Lower bounds from smaller clusters, for a biexciton with hole masses 10 and 2 and electron masses 3 and 1

Four point charges move in continuous three-dimensional space, with H = Σ pᵢ²/2mᵢ + Σᵢ<ⱼ qᵢqⱼ/rᵢⱼ and ħ = 1. Particles 1 to 4 have charges +1, −1, +1, −1 and masses 10, 3, 2, 1. E is the bottom of the spectrum, at zero total momentum. Labels such as 12 name groups of particles. Bound E by splitting H.

Bounds are rounded outwards (lower ones down, upper ones up). Gaps, and percentages of them, come from the printed numbers.

If H is split into pieces, E is at least the sum of their ground energies. An attraction −g/r with kinetic energy νk²/2, where the momentum k is conjugate to the separation, has the ground energy −g²/(2ν). An isolated pair has ν = 1/mᵢ + 1/mⱼ:
attracting pairs | g | ν | energy alone
12 | 1 | 13/30 | −15/13
14 | 1 | 1.1 | −5/11
23 | 1 | 5/6 | −0.6
34 | 1 | 1.5 | −1/3

Drop the repulsions (13, 24) and divide each particle's kinetic energy equally among its attractions. Rounded down, the pairs get ν₁₂ = 0.2166; ν₁₄ = 0.55; ν₂₃ = 5/12; ν₃₄ = 0.75, so E ≥ −½[1/0.2166 + 1/0.55 + 1/(5/12) + 1/0.75] ≥ −5.0842. Better, particle 1 gives all to 12; 2 gives all to 12; 3 gives all to 23; 4 gives 0.5 to 14 and 0.5 to 34. Then ν₁₂ = 13/30; ν₁₄ = ν₂₃ = ν₃₄ = 0.5, and E ≥ −½[1/(13/30) + 3 × 1/0.5] ≥ −4.1539.

At zero total momentum p₁ can be eliminated, and any combination Σcₙpₙ with cⱼ − cᵢ = 1 (and c₁ = 0) is conjugate to the separation of i and j. A semidefinite program picks
k₁₂ = p₂ + 0.457p₃ + 0.249p₄, ν₁₂ = 0.396
k₁₄ = 0.073p₂ + 0.211p₃ + p₄, ν₁₄ = 0.73
k₂₃ = −0.225p₂ + 0.775p₃ + 0.195p₄, ν₂₃ = 0.615
k₃₄ = −0.049p₂ − 0.375p₃ + 0.625p₄, ν₃₄ = 0.82
To three decimals, Σνk² is 0.433p₂² + 0.6p₃² + 1.098p₄² + 0.2p₂·p₃ + 0.2p₂·p₄ + 0.2p₃·p₄, and twice the kinetic energy is 0.433p₂² + 0.6p₃² + 1.1p₄² + 0.2p₂·p₃ + 0.2p₂·p₄ + 0.2p₃·p₄. Unrounded, the latter minus the former is positive semidefinite. So E ≥ −½[1/0.396 + 1/0.73 + 1/0.615 + 1/0.82] ≥ −3.3704.

A triple can also keep part of a repulsion. Each takes a positive part of the kinetic form, which fixes its three ν (rounded here, with their shares of the isolated values; the rest of each is spent in triples that lack that pair). Its energy is at least inf (hφ)/φ for its Hamiltonian h and any φ > 0 (Barta). Here log φ is a polynomial of 255 terms in compactified distances, and Bernstein expansions verify the infimum. With optimized shares:
124: potential −0.48/r₁₂ − 0.75/r₁₄ + 0.69/r₂₄, with ν₁₂ = 0.2060 (48%), ν₁₄ = 0.4911 (45%), ν₂₄ = 0.3005 (23%). Its pair 14 alone would have −0.5727, and the triple is above −0.57789.
123: potential −0.52/r₁₂ − 0.74/r₂₃ + 0.77/r₁₃, with ν₁₂ = 0.2264 (52%), ν₂₃ = 0.4585 (55%), ν₁₃ = 0.0619 (10%). Its pair 12 alone would have −0.5972, and the triple is above −0.60303.
234: potential −0.26/r₂₃ − 0.53/r₃₄ + 0.31/r₂₄, with ν₂₃ = 0.3017 (36%), ν₃₄ = 0.6903 (46%), ν₂₄ = 0.1238 (9.3%). Its pair 34 alone would have −0.2035, and the triple is above −0.20480.
134: potential −0.25/r₁₄ − 0.47/r₃₄ + 0.23/r₁₃, with ν₁₄ = 0.4608 (42%), ν₃₄ = 0.6859 (46%), ν₁₃ = 0.0342 (5.7%). Its pair 34 alone would have −0.1610, and the triple is above −0.17753.
So E ≥ −0.57789 − 0.60303 − 0.20480 − 0.17753 ≥ −1.5633.

Alternatively, keep all six forces. At each distance R of its nuclei, a hydrogen molecule's electrons lie above the clamped curve W(R), which includes 1/R and is bounded below separately. Let −ε(s) be the resulting lower bound on the nuclear motion sk²/2 + W, so that ε(0) = 1.1746. Let 2 and 4 play the molecule's electrons, with an inverse mass of at least a = 0.3333, and keep only the relative motion of 1 and 3, whose inverse masses, rounded down, add up to ν = 0.6. Scaling gives s = ν/a ≥ 1.8, and E ≥ −ε/a = −1.0118/0.3333 ≥ −3.0358. Better, give a share θ of the whole potential to this molecule, with a = 0.3333, and the rest to a second, of opposite charges, in which 1 and 3 play the electrons, with inverse mass b = 0.1. What is left lets the nuclei vibrate with s = (0.6 − 2b)/a ≥ 1.2 and (1.3333 − 2a)/b ≥ 6.6. So E ≥ −1.0118θ²/a − 1.0118(1 − θ)²/b, whose maximum, near θ = 0.769, is at least −2.3352. The value ε = 1.0118 isn't set by the well, but is all that is proved about W beyond R = 170.

From above, the separately calculated fragments 12 + 34 give E ≤ −1.4871, which 200 correlated Gaussians don't improve. Relative to that energy:
pieces | E ≥ | gap | seconds
pairs, equal shares | −5.0842 | 242% | –
pairs, tuned shares | −4.1539 | 179% | –
pairs, mixed momenta | −3.3704 | 127% | 0.02
triples | −1.5633 | 5.1% | 86
one hydrogen molecule | −3.0358 | 104% | –
two hydrogen molecules | −2.3352 | 57% | –
Thus −1.5633 ≤ E ≤ −1.4871, from the row for triples. Triples close 96% of the gap that pairs leave.

The rest is uncertified. The triples' own trial energies add up to −1.5503, so up to about 17% of their gap comes from bounding them, and the rest from the splitting. With the repulsions dropped, the best triples would give about −3.27. The last column is the loss, relative to |E|, of the best splitting without that triple and its copies.
triple | loss without it
124 | 20%
123 | 34%
234 | 8.4%
134 | 6.9%